Gap between bands −2 and −1 in the continuum model of graphene twisted by 1.25°, with a sublattice mass

Write wave vectors in the basis of two unit moiré reciprocal vectors, the second 60° anticlockwise of the first, so that G has integer entries and K = (1/3, 1/3). In one valley and in meV, layer 1 has 375 σ·p + 15 σz with p = k + G + K, and layer 2 has 375 σ·p − 10 σz with p = k + G − K. Tunnelling from 2 to 1 is T = Σ (80 + 120 σ·n) exp(iq·r), over q = (−1/3, −1/3), (2/3, −1/3), (−1/3, 2/3), where n is q's direction turned anticlockwise by 90°. Number the bands in order as …, −1, 1, …, continuing from the bare cones. Bound Δ = min E₋₁(k) − max E₋₂(k).

Bounds, including those on ‖W‖ and |k| below, are rounded outwards (lower ones down, upper ones up). Percentages and bounds on Δ come from the printed numbers.

T is 80 times one sum of three phases on its diagonal, and 120 times two others off it, and the three sums' squared sizes add up to 9. So W, which is all of H but the kinetic term, has ‖W‖ ≤ 3√(80² + 120²) + 15 ≤ 448.

H has no lowest level, so a truncated matrix A gives no bound by itself. In the window |E| < 160, and for |k| ≤ 0.578, an omitted wave keeps a margin d = 375(|G ± K| − 0.578) − 448 − 160. If every d is positive, the omitted block of H − E has an inverse between ±1/d, even while W is being switched on. So by the Schur complement, with N states kept, bands −2 and −1 lie between levels N/2 − 1 and N/2 of A − R and the same levels of A + R, where R = Σ W|p⟩⟨p|W/d over the omitted states. A bound counts only if it falls inside the window. Where a coarse search puts the edges:

states | least d | E₋₂ at (1/9, −1/18), in A | certified | E₋₁ at Γ, in A | certified
24 | 375(√(7/3) − 0.578) − 608 ≈ −252 | −60.25 | no bound | −7.74 | no bound
48 | 375(√(13/3) − 0.578) − 608 ≈ −44 | −58.81 | no bound | −7.23 | no bound
108 | 375(√(25/3) − 0.578) − 608 ≈ 258 | −58.723 | [−58.738, −58.708] | −7.305 | [−7.323, −7.287]

In A, E₋₂ is too low with 24 or 48 states, and E₋₁ is too low with 24 states and too high with 48 states. Threefold rotations leave 1/3 of the zone, a polygon with corners Γ = (0, 0), M′ = (1/2, −1/2), M = (0, 1/2), K′ = (2/3, −1/3) and K = (1/3, 1/3).

k | bare cones | E₋₂ | E₋₁
Γ | −217, −217 | [−60.2, −60.1] | [−7.4, −7.2]
M′ | −108, −108 | [−127.8, −127.5] | [−2.9, −2.6]
K | −217, 0 | [−128.5, −127.9] | [−0.4, 0.1]
K′ | −217, 0 | [−128.3, −127.7] | [−2.6, −2.1]

A is affine in k. On a triangle, the top Ritz value of A + R in the centre's states up to band −2 is convex, and so greatest at a corner. Six triangles give E₋₂ ≤ −22.4:

corners | top Ritz value there
Γ, M, (1/6, 1/6) | −23.1, −122.0, −85.6
Γ, (1/3, −1/6), K | −22.4, −62.9, −110.1
Γ, M′, (1/3, −1/6) | −23.1, −122.0, −85.5
(1/6, 1/6), M, K | −88.1, −121.7, −120.7
(1/3, −1/6), M′, K′ | −88.1, −121.7, −120.5
(1/3, −1/6), K′, K | −78.1, −111.0, −93.2

For E₋₁, add to A − R a large multiple of the projector on the centre's states up to band −2. By its rank, the least eigenvalue is still at most the level that bounds E₋₁. That is concave, and so least at a corner. Six triangles give E₋₁ ≥ −34.6, as the worst cell keeps the better bound that the same test gave on a larger cell, from which it was cut:

corners | least eigenvalue there | bound kept from a larger cell
Γ, M, (1/6, 1/6) | −34.5, −18.2, −5.4 | –
Γ, (1/3, −1/6), K | −28.4, −24.0, −32.7 | –
Γ, M′, (1/3, −1/6) | −34.5, −18.4, −6.1 | –
(1/6, 1/6), M, K | −8.5, −9.5, −7.5 | –
(1/3, −1/6), M′, K′ | −9.1, −9.7, −9.4 | –
(1/3, −1/6), K′, K | −13.3, −19.9, −36.3 | −34.6 on Γ, K′, K

Conversely, E₋₂ ≥ −56.93 at about (0.070, 0), found by the bisection below, and E₋₁ ≤ −7.287 at Γ, so Δ ≤ 49.643. The slack is the distance to that, as a share of its size. Now bisect the worst cell repeatedly, each half keeping its parent's bound if that is better.

triangles | max E₋₂ ≤ | min E₋₁ ≥ | Δ ≥ | slack | time
6 + 6 | −22.4 | −34.6 | −12.2 | 125% | 0.2 s
24 + 24 | −55.4 | −13.4 | 42.0 | 15% | 1.1 s
100 + 100 | −56.87 | −7.37 | 49.50 | 0.29% | 4.7 s

So 49.50 ≤ Δ ≤ 49.643 meV. Discarding the cells whose bounds rule them out puts the maximum within 0.031 of (0.07, 0), up to symmetry.